Barta bounds for the even (0,2) level of charges 1 and 1 in a plane at R = 5

An electron in ℝ² has H = −½Δ − 1/r_A − 1/r_B in atomic units, with A and B fixed 5 apart. With ξ = (r_A+r_B)/5 and η = (r_B−r_A)/5, the even (0,2) state is f(ξ)g(η), where f has no node and g has 2 nodes. We enclose its energy E without any integral.

Bounds are rounded outwards (lower ones down, upper ones up). Gaps come from the printed bounds.

For E = −(2/25)p², 2r_Ar_B(H−E) acts on fg as the sum of
X = −(ξ²−1)∂² − ξ∂ + p²(ξ²−1) − 10ξ and Y = −(1−η²)∂² + η∂ + p²(1−η²).
X's lowest eigenvalue α and Y's third β grow with p and cancel at this level, so α + β ≥ 0 at some p proves E ≥ −(2/25)p². Barta's inequality, applied between the nodes, keeps them within the ranges of Xf/f and Yg/g for trial functions with the right numbers of nodes. These ratios have poles unless Xf and Yg vanish at the nodes.

From below, take p = 2.585, t = (ξ−1)/(ξ+1) in [0,1), and f = (ξ+1)^(1.44) e^(−2.585ξ)h(t). Then Xf/f has the term (5.17×1.94 − 10)ξ ≥ 0.0298, and the rest is −8.1648 − 1.3536t − [t(1−t)²h″ + (0.5 − 9.46t − 1.38t²)h′]/h. Put h = exp(∫v dt) with v = 0.14. That makes the rest
−8.2348 − 0.0488t + 0.2324t² − 0.0196t³,
whose turning and end values are −8.2348 at t = 0, −8.2374 at 0.11 and −8.0708 at 1. Adding the ξ term's 0.0298, α ≥ −8.208.
Put g = (η+0.85)(η−0.85)exp(∫v dη) with v = ℓ + (η+0.85)(η−0.85)(−0.18η + 0.04η³), where ℓ ≈ 1.1098η has the least degree that makes Yg vanish at −0.85 and 0.85. Then Yg/g = 6.6822 − 6.6822η² − (1−η²)(1.2398 + 0.9104η² − 0.3180η⁴ + 0.1428η⁶ − 0.0167η⁸ + 0.0016η¹⁰) + η(1.2398η − 0.2089η³ + 0.04η⁵) − (−2.7682 − 5.1590η² + 0.88η⁴ − 0.16η⁶), the last bracket coming from differentiating the factor (η+0.85)(η−0.85). That is
8.2106 + 0.0460η² + 0.1395η⁴ − 0.2608η⁶ + 0.1595η⁸ − 0.0183η¹⁰ + 0.0016η¹²,
which runs from 8.2106 at η = 0 to 8.2781 at ±1. So β ≥ 8.210, α + β ≥ 0.002, and E ≥ −(2/25)(2.585)² ≥ −0.5346. Here and below, coefficients are shown rounded, but each step and value uses the exact ones.

From above, take p = 2.575, and f = (ξ+1)^(1.441) e^(−2.575ξ)h(t). Then Xf/f has the term (5.15×1.941 − 10)ξ ≤ −0.00385, and the rest is −8.1417 − 1.3560t − [t(1−t)²h″ + (0.5 − 9.418t − 1.382t²)h′]/h. Put h = exp(∫v dt) with v = 0.126. That makes the rest
−8.2047 − 0.1852t + 0.2059t² − 0.0159t³,
whose turning and end values are −8.2047 at t = 0, −8.2479 at 0.48 and −8.1998 at 1. Adding the ξ term's −0.00385, α ≤ −8.203.
Put g = (η+0.848)(η−0.848)exp(∫v dη) with v = ℓ + (η+0.848)(η−0.848)(−0.173η + 0.041η³), where ℓ ≈ 1.0847η has the least degree that makes Yg vanish at −0.848 and 0.848. Then Yg/g = 6.6306 − 6.6306η² − (1−η²)(1.2091 + 0.8545η² − 0.2847η⁴ + 0.1401η⁶ − 0.0166η⁸ + 0.0017η¹⁰) + η(1.2091η − 0.2025η³ + 0.041η⁵) − (−2.7812 − 5.0308η² + 0.856η⁴ − 0.164η⁶)
= 8.2028 − 0.0361η² + 0.0807η⁴ − 0.2198η⁶ + 0.1568η⁸ − 0.0183η¹⁰ + 0.0017η¹²,
whose turning and end values are 8.2028 at η = 0, 8.1675 at ±0.98 and 8.1677 at ±1. So β ≤ 8.203, α + β ≤ 0, and E ≤ −(2/25)(2.575)² ≤ −0.5304.

At p = 2.585, α's floor −8.208 becomes −9.49 without the coefficient 0.14. At p = 2.585, β's floor 8.210 becomes 6.11 with the node ±0.85 at ±0.8, 6.99 with the node ±0.85 at ±0.9, 7.99 without the coefficient −0.18 and 8.209 without the coefficient 0.04. Without (ξ+1)^(1.44), Xf/f would fall like −7.415ξ and give no bound.

Tuning p, the nodes and the polynomials in the two exponents, of the listed degrees in t and η, gives these bounds on E. It starts from a fit to the finite-difference results below. The slack is how far the floors lie under α and β at the true p.
degrees | lower | upper | gap/(−E) | slack under α, β | time
0, 2 | −0.630 | −0.518 | 21% | 1, 0.2 | 70 ms
0, 4 | −0.615 | −0.525 | 17% | 1, 0.006 | 0.1 s
1, 6 | −0.53254 | −0.53166 | 0.17% | 0.001, 0.0007 | 0.1 s
1, 8 | −0.53248 | −0.53170 | 0.15% | 0.001, 5×10⁻⁵ | 0.1 s
2, 10 | −0.532405 | −0.532394 | 0.0021% | 0.0001, 3×10⁻⁶ | 0.2 s
3, 14 | −0.53239629 | −0.53239614 | 2.8×10⁻⁵% | <10⁻⁶, <10⁻⁶ | 0.2 s

Finite differences, uncertified, give E ≈ −0.532396 and α = −β ≈ −8.210, with g vanishing at η ≈ ±0.849.